Certified bond orders and charges of a C₁₁H₁₁ cation with one square in the Hubbard model

The neutral parent is C₁₁H₁₁, with the SMILES [CH2]C(=CC=C)C1=CC(C=C)=C1. Its 11 carbons, numbered in that order, have one π orbital each, and the 11 bonds are 1–2–3–4–5, 6–7–8–9–10, 2–6, 6–11 and 8–11. The Hamiltonian is H = −t Σ hᵢⱼ + U Σ nᵢ↑nᵢ↓, where hᵢⱼ = Σσ (c†ᵢσ cⱼσ + h.c.) hops along a bond. Here t = 1 and U = 6, so energies are in units of t.

Consider the lowest state of this finite lattice model with 10 π electrons and total spin S = Sᶻ = 0, or the equal mixture if there are several. We bound its expectation values of 12 local operators X, such as h₄₅, n₁₀, n₁↑n₁↓ and S₉·S₁₀. A bond's order is ⟨hᵢⱼ⟩/2.

Bounds are rounded outwards (lower ones down, upper ones up, after a tiny safety margin that can shift even round values). Ratios and percentages come from the printed numbers.

The Hückel levels are ±2.342, ±1.769, ±1.253, ±0.904 and 0 (three times), so 10 free electrons leave an open shell, with two in the three orbitals at 0. A Lanczos vector of spin 0 over 213,444 determinants shows that the lowest singlet has ⟨H⟩ ≤ −5.7905, against −4.4576 for the best determinant found, a correlation energy of 1.3329. So that singlet's ⟨X⟩ lies between the least and greatest values over all moments that obey its ceiling on ⟨H⟩, make ⟨A†B⟩ a positive semidefinite matrix, and have ⟨A†Z⟩ = 0 for Z = Σnᵢ − 10 and the total Sᶻ and S⁺. They are also invariant under spin rotations and the symmetry (7↔11). A and B run over 1, cᵢσ, nᵢ, nᵢ↑nᵢ↓, cᵢ↑cᵢ↓ and the spins Sᵢ and the families below, together with adjoints, spin-rotated images and i ↔ j.

level | added | moments | ⟨H⟩ ≥ | room under the ceiling | room/correlation energy | seconds for all X
1 | nᵢ↓cᵢ↑ on the 11 atoms | 478 | −7.4980 | 1.7075 | 128% | 6.4
2 | Sᶻᵢcⱼ↑ + S⁻ᵢcⱼ↓ on the 11 bonds | 919 | −6.6838 | 0.8933 | 67% | 27
3 | Sᶻᵢcₖ↑ + S⁻ᵢcₖ↓ on the 12 pairs i, k two bonds apart; S⁺ᵢcⱼ↓ on the 11 bonds; Sᵢ×Sⱼ on the 11 bonds | 1782 | −6.3592 | 0.5687 | 43% | 120
4 | stationarity conditions, ⟨[H, A†B]⟩ = 0, true of any eigenstate, for A and B of the form cᵢ↑ or nᵢ↓cᵢ↑ | 1911 | −6.3557 | 0.5652 | 42% | 150

Each end of each interval on ⟨X⟩ has its own verified certificate.

X | level 1 | level 2 | level 3 | level 4 | symmetry-averaged trial state
h₁₂ | [−0.85, 1.96] | [−0.37, 1.78] | [−0.155, 1.627] | [−0.037, 1.340] | 0.823
h₂₃ | [−0.86, 1.89] | [−0.37, 1.69] | [−0.099, 1.554] | [−0.039, 1.413] | 0.938
h₂₆ | [−0.86, 1.84] | [−0.40, 1.62] | [−0.144, 1.489] | [−0.074, 1.402] | 0.678
h₄₅ | [−0.84, 1.99] | [−0.33, 1.85] | [−0.099, 1.717] | [−0.020, 1.334] | 1.037
h₈₉ | [−0.86, 1.90] | [−0.38, 1.69] | [−0.134, 1.566] | [−0.037, 1.404] | 0.598
h₄₅ − h₈₉ | [−2.07, 2.31] | [−1.46, 1.68] | [−1.194, 1.385] | [−1.076, 1.200] | 0.439
n₃ | [0.12, 1.46] | [0.30, 1.27] | [0.400, 1.194] | [0.489, 1.081] | 0.746
n₁₀ | [0.09, 1.45] | [0.34, 1.27] | [0.479, 1.190] | [0.538, 1.103] | 0.994
n₁↑n₁↓ | [−0.01, 0.44] | [−0.01, 0.27] | [−0.001, 0.193] | [−0.001, 0.149] | 0.017
n₈↑n₈↓ | [−0.01, 0.47] | [−0.01, 0.30] | [−0.001, 0.239] | [0.000, 0.175] | 0.061
S₂·S₆ | [−0.75, 0.75] | [−0.67, 0.23] | [−0.615, 0.205] | [−0.609, 0.202] | −0.117
S₉·S₁₀ | [−0.76, 0.76] | [−0.75, 0.25] | [−0.739, 0.233] | [−0.679, 0.232] | −0.579

No level proves that bond 4–5 has a higher order than 8–9 or that atom 3 has a positive π charge, as in the trial state. Subtracting level 4's intervals of h₄₅ and h₈₉ would give [−1.424, 1.371], 1.23 times as wide as bounding the difference itself. Stationarity narrows the intervals by 1% for S₂·S₆ up to 27% for n₈↑n₈↓.

A worse trial state raises the ceiling. At level 3 the interval for h₈₉ then grows like this:

ceiling raised by | room | interval | width/√room
0 | 0.5687 | [−0.134, 1.566] | 2.3
0.6 | 1.1687 | [−0.556, 1.808] | 2.2
2 | 2.5687 | [−1.218, 1.998] | 2.0
9 | 9.5687 | [−2.001, 2.001] | 1.3

From the first row to the third, the width goes as the room to the power 0.42.